Choosing moments to bound the energy of an acyclic C₁₃H₁₅ anion in the extended Hubbard model

The neutral parent is C₁₃H₁₅, with the SMILES [CH2]C=CC(=CC=C)C=C(C=C)C=C. Its 13 carbons, numbered in that order, have one π orbital each, and the 12 bonds are 1–2–…–7, 8–9–10–11, 12–13, 4–8 and 9–12. The Hamiltonian is H = −t Σ hᵢⱼ + U Σ nᵢ↑nᵢ↓ + V Σ (nᵢ − 1)(nⱼ − 1), where hᵢⱼ = Σσ (c†ᵢσ cⱼσ + h.c.) hops along a bond. Here t = 1, U = 4 and V = 1.5 on the bonds, so energies are in units of t.

E₀ is the lowest energy of this finite lattice model with 14 π electrons. Which of 10 families of constraints raise a lower bound on it most cheaply?

Bounds are rounded outwards (lower ones down, upper ones up), and in the table of candidates, shares between 1.5% and 2% are rounded down. Unless stated otherwise, gaps and percentages come from the printed numbers.

The Hückel levels are ±2.158, ±1.792, ±1.414, ±1 (twice), ±0.366 and 0, so 14 free electrons close a shell below a gap of 0.366, at a total of −15.46. With the interaction, the best determinant found, with Sᶻ = 1, gives E₀ ≤ −4.8832, and a matrix-product state of bond dimension 200 gives E₀ ≤ −6.2529. Their difference, 1.3697, serves as the correlation energy.

A ground state makes the matrix ⟨A†B⟩ positive semidefinite for A, B in any list of operators, and has ⟨A†(Σnᵢ − 14)⟩ = 0, so the least ⟨H⟩ under these conditions is a lower bound. The first list has 1, cᵢσ, nᵢ, nᵢ↑nᵢ↓, cᵢ↑cᵢ↓, the spins Sᵢ and their adjoints. Averaging over spin rotations and the four permutations of the atoms that preserve H leaves 270 unknown moments, and the bound is −12.4817. No state has the optimal moments found. They make atom 10 empty, single and double with probabilities p₀ = 0.000, p₁ = 0.959 and p₂ = 0.041, for which Cauchy–Schwarz limits √(⟨h₉,₁₀⟩² + ⟨h₁₀,₁₁⟩²) to √(8p₁)(√p₀ + √p₂) = 0.56, yet they have √(0.889² + 1.753²) = 1.97.

At atom 4 the equations of motion are
  [c₄↑, H] = −c₃↑ − c₅↑ − c₈↑ + 4n₄↓c₄↑ + φc₄↑,
  [n₄↓c₄↑, H] = 4n₄↓c₄↑ + φn₄↓c₄↑ − (n₄↓c₃↑ − S⁻₄c₃↓ + c†₃↓c₄↑c₄↓) − (n₄↓c₅↑ − S⁻₄c₅↓ + c†₅↓c₄↑c₄↓) − (n₄↓c₈↑ − S⁻₄c₈↓ + c†₈↓c₄↑c₄↓),
where φ = 1.5(n₃ − 1) + 1.5(n₅ − 1) + 1.5(n₈ − 1) is the potential of the other atoms.
They suggest some of these 10 candidates, each taken together with adjoints, spin-rotated images and i ↔ j:
- Hubbard operators: nᵢ↓cᵢ↑ on the 13 atoms
- bond hops: c†ᵢσ cⱼσ′ on the 12 bonds
- bond pairs: cᵢσ cⱼσ′ on the 12 bonds
- spin-dressed electrons: Sᶻᵢcⱼ↑ + S⁻ᵢcⱼ↓ on the 12 bonds
- charge-dressed electrons: nᵢcⱼ↑ on the 12 bonds
- pair-dressed holes: c†ⱼ↓cᵢ↑cᵢ↓ on the 12 bonds
- exchange operators: Sᵢ·Sⱼ on the 12 bonds
- spin-dressed Hubbard operators: Sᶻᵢ(nⱼ↓ − ½)cⱼ↑ + S⁻ᵢ(nⱼ↑ − ½)cⱼ↓ on the 12 bonds
- distant charge dressings: nᵢcₖ↑ on the 13 pairs i, k two bonds apart
- three-site operators: the spin-½ parts of c†cc, one factor per atom, on the 13 connected triples

Each round tries every candidate left. The table gives the share of the remaining gap that it closes, and in brackets the moments that it adds. Of those that close at least 2% and a third of the round's largest share, the best per added moment is kept. A row ends when its family is kept, and too large means over 3500 moments. We stop after six rounds. Figures for sets whose bounds aren't printed use unrounded values.

candidate | round 1 | round 2 | round 3 | round 4 | round 5 | round 6
Hubbard operators | 37% (106)
bond hops | 81% (291) | 70% (277)
bond pairs | 27% (129) | 1% (115) | 2% (99) | 2% (99) | 11% (99)
spin-dressed electrons | 0% (240) | 8% (329) | 9% (307) | 25% (477)
charge-dressed electrons | 41% (240) | 67% (329) | 9% (307)
pair-dressed holes | 28% (227) | 1% (323) | 5% (307) | 9% (491) | 26% (655) | 17% (641)
exchange operators | 0% (140) | 0% (140) | 1.9% (195) | 2% (195) | 1% (167) | 4% (167)
spin-dressed Hubbard operators | 0% (268) | 1% (329) | 0.4% (329) | 9% (521) | 18% (643) | 12% (643)
distant charge dressings | 5% (254) | 51% (341) | 5% (313) | 13% (469) | 25% (641) | 18% (641)
three-site operators | 0% (1206) | 1.9% (1531) | 18% (1409) | 28% (1962) | too large | too large

round | added | moments | largest block | seconds for the kept set | E₀ ≥ | gap/correlation energy
1 | Hubbard operators | 376 | 16 | 0.2 | −10.2026 | 288%
2 | bond hops | 653 | 30 | 0.8 | −7.4282 | 86%
3 | charge-dressed electrons | 960 | 30 | 1.0 | −7.3204 | 78%
4 | spin-dressed electrons | 1437 | 44 | 3.3 | −7.0525 | 58%
5 | bond pairs | 1536 | 44 | 4.3 | −6.9609 | 52%
6 | distant charge dressings | 2177 | 58 | 8.3 | −6.8362 | 43%

The distant charge dressings work together with the Hubbard operators: they raise the bound by 0.321 in round 1, but by 2.008 in round 2. Once the bond hops are in, the gain from charge-dressed electrons falls from 2.637 to 0.1078. Leaving one family out of the final set multiplies its gap by 1.35 (Hubbard operators), 1.09 (bond hops), 1.33 (charge-dressed electrons), 1.56 (spin-dressed electrons), 1.03 (bond pairs) and 1.21 (distant charge dressings).

Here are some uncertified moments of the optima found, beside the symmetry-averaged trial state's. Some spin correlations are left out.

moment | round 1 | round 2 | round 6 | trial state
⟨n₁⟩ | 1.098 | 1.105 | 1.107 | 1.155
⟨n₂⟩ | 1.054 | 1.036 | 1.032 | 1.016
⟨n₃⟩ | 1.114 | 1.133 | 1.152 | 1.215
⟨n₄⟩ | 1.024 | 0.998 | 1.036 | 1.056
⟨n₈⟩ | 1.101 | 1.111 | 1.090 | 1.011
⟨n₁↑n₁↓⟩ | 0.146 | 0.167 | 0.171 | 0.216
⟨n₂↑n₂↓⟩ | 0.229 | 0.171 | 0.182 | 0.181
⟨n₃↑n₃↓⟩ | 0.228 | 0.211 | 0.237 | 0.303
⟨n₄↑n₄↓⟩ | 0.292 | 0.179 | 0.221 | 0.241
⟨n₈↑n₈↓⟩ | 0.233 | 0.204 | 0.199 | 0.169
⟨h₁₂⟩ | 1.397 | 1.385 | 1.361 | 1.423
⟨h₂₃⟩ | 1.229 | 1.065 | 1.057 | 1.027
⟨h₃₄⟩ | 1.072 | 1.082 | 1.020 | 1.060
⟨h₄₈⟩ | 1.057 | 1.009 | 0.948 | 0.866
⟨h₈₉⟩ | 1.244 | 1.196 | 1.144 | 1.348
⟨S₁·S₂⟩ | – | – | −0.373 | −0.374
⟨S₂·S₃⟩ | – | – | −0.221 | −0.175
⟨S₃·S₄⟩ | – | – | −0.199 | −0.156
⟨S₄·S₈⟩ | – | – | −0.180 | −0.119

The mean occupations per one-electron orbital, each rounded on its own, are:

level | round 1 | round 2 | round 6 | trial state
−2.158 | 1.999 | 1.916 | 1.948 | 1.946
−1.792 | 1.994 | 1.980 | 1.936 | 1.932
−1.414 | 1.981 | 1.947 | 1.917 | 1.918
−1.000 | 1.970 | 1.871 | 1.865 | 1.871
−0.366 | 1.887 | 1.818 | 1.748 | 1.785
0.000 | 1.300 | 1.417 | 1.421 | 1.724
0.366 | 0.623 | 0.707 | 0.632 | 0.347
1.000 | 0.104 | 0.151 | 0.182 | 0.162
1.414 | 0.042 | 0.084 | 0.127 | 0.116
1.792 | 0.019 | 0.056 | 0.100 | 0.097
2.158 | 0.009 | 0.030 | 0.076 | 0.068

With the multipliers checked in interval arithmetic, the families kept give −6.8362 ≤ E₀ ≤ −6.2529. For other values of V, here is the bracket with the first list and Hubbard operators, and the share of it that one more family closes. Families that would need 1800 moments or more in the original model are left out.

V | 0 | 0.5 | 1 | 2 | 4
E₀ ≤ | −4.177 | −4.726 | −5.398 | −7.427 | −23.376
E₀ ≥ | −5.510 | −6.766 | −8.280 | −12.634 | −27.727
bond hops | 7% | 41% | 58% | 77% | 90%
bond pairs | 0% | 1% | 1% | 1% | 5%
spin-dressed electrons | 48% | 27% | 15% | 5% | 7%
charge-dressed electrons | 15% | 44% | 59% | 70% | 91%
pair-dressed holes | 5% | 3% | 2% | 2% | 6%
exchange operators | 0% | 0% | 0% | 0% | 0%
spin-dressed Hubbard operators | 9% | 5% | 3% | 1% | 4%
distant charge dressings | 8% | 29% | 42% | 58% | 79%